Ground state of 17 particles with the inverse-cube repulsion 1/r³ on a sphere under gravity

17 identical classical particles lie on the sphere ρ² + z² = 1, each with the energy U = (1 + z) (ρ is the distance from the z axis). Each of the 136 pairs adds v = 1/r³, with r the straight-line distance. Enclose the lowest energy E₀ over all configurations.

Bounds are rounded outwards (lower ones down, upper ones up). Gaps come from the printed bounds, and shares of the gap are rounded so that they add up.

The tangent in r² at r = 1.46 gives v ≥ 0.8033 − 0.22612r² (rounded outwards). All points lie in a ball of squared radius 1, so Σ_pairs r² ≤ 289, while U ≥ 0, and E₀ ≥ 43.9.

The best of 600 numerical descents (point group C2v), with its particles grouped by place on the meridian, and with distances and energies from the unrounded positions:
particles | ρ | z | azimuths φ (°) | nearest r | ΣU | Σv within
1 | 0 | 1 | – | 0.871 | 2.000 | 0
4 | 0.784 | 0.621 | 0 105 180 285 | 0.866 | 6.483 | 3.837
2 | 0.965 | 0.262 | 52 232 | 0.847 | 2.524 | 0.139
2 | 1 | −0.02 | 142 322 | 0.872 | 1.959 | 0.125
4 | 0.961 | −0.276 | 13 92 193 272 | 0.839 | 2.895 | 1.982
4 | 0.57 to 0.6 | −0.82 to −0.8 | 52 142 232 322 | 0.83 | 0.761 | 8.239
Pairs between rows add 71.199. The total, verified and rounded up, gives E₀ ≤ 102.15.

Let K(x, x′) = Σ_m K_m(s, s′) cos m(φ − φ′), s being the place on the meridian. If each K_m is a positive semidefinite form in a few functions of s, then Σ_ij K, with i = j included, is a sum of squares. Subtracting it and sharing the one-body terms among the pairs gives E₀ ≥ 136 min [v − 2K(x, x′) + W(x) + W(x′)] with W = [U − K(x, x)]/16. With functions adapted to the trial configuration above, a semidefinite program picks K at sampled positions, and the minimum is then bounded rigorously on small cells that cover all positions. Its dual, the relaxed optimum, is a pair distribution that no configuration need have. The table gives its (uncertified) particle count and mean z in zones cut midway between the rows above. Gaps are relative to 17a|v′(a)| = 83.9, with a = 0.847 the median nearest distance.
functions for m = 0, 1, … | relaxed optimum | lower bound | gap | seconds
4 2 1 | 0.3 at 0.94, 5.04 at 0.72, 0.21 at 0.3, 0.65 at ≈0, 7.58 at −0.41, 3.22 at −0.65 | 75.2 | 32% | 5.1
6 3 3 1 | 0.95 at 0.95, 3.14 at 0.68, 3.96 at 0.22, 1.12 at 0.01, 4.6 at −0.42, 3.23 at −0.81 | 89.7 | 15% | 5.2
8 5 4 4 3 1 | 0.89 at 0.95, 3.35 at 0.67, 2.78 at 0.31, 2.27 at 0.01, 3.66 at −0.38, 4.05 at −0.75 | 100.54 | 1.9% | 6.0
10 8 7 6 5 4 3 2 1 | 0.76 at 0.95, 3.55 at 0.69, 2.91 at 0.29, 2.15 at ≈0, 3.62 at −0.34, 4.01 at −0.78 | 101.03 | 1.3% | 6.7
13 12 10 9 8 7 6 6 5 3 2 1 | 0.78 at 0.95, 3.5 at 0.69, 2.9 at 0.29, 2.3 at −0.01, 3.57 at −0.35, 3.95 at −0.78 | 101.19 | 1.1% | 12

A harmonic costs nothing on a thin ring where its own sum vanishes. On the trial's first row of 4, the unrounded angles give Σ_ij cos m(φ − φ′) = 0, 1.02, 0, 12.17, 0, 7.69, 0, 4.36, 0, 14.66, 0 for m = 1 to 11. Of the best kernel's gap of 0.96 (with shares from unrounded values), 61% is the trial's Σ_ij K, led by m = 0 (23%), m = 2 (20%), m = 4 (10%) and m = 6 (6%). Passing from sampled positions to whole cells loses 9%, and the rest is pairs above the minimum.

The number n of particles with z > cos(11π/32) ≈ 0.471 is 5 in the trial and 4.20 in the best kernel's relaxed optimum. Adding up the table's zones by their means would give 4.28, but the cut runs through a zone. Once n is fixed, pairs with two, one or no particles there can have separate minima. For n = 5 a new kernel gives 10 × 0.74448 + 60 × 0.74426 + 66 × 0.74398 ≥ 101.20. One more kernel is made for n = 0 to 4 together and one for n = 6 to 17 together (30 s in all), and each n takes the best bound from any kernel, the earlier ones included:
n | E, at least
0 | 101.19
1 to 5 | 101.20
6 | 101.21
7 | 101.25
8 | 101.30
9 | 101.34
10 | 101.39
11 | 101.43
12 | 101.48
13 | 101.53
14 | 101.58
15 | 101.63
16 | 101.67
17 | 101.72
No value of n is ruled out. In all, 101.19 ≤ E₀ ≤ 102.15, a gap of 1.1% against the tangent's 69%.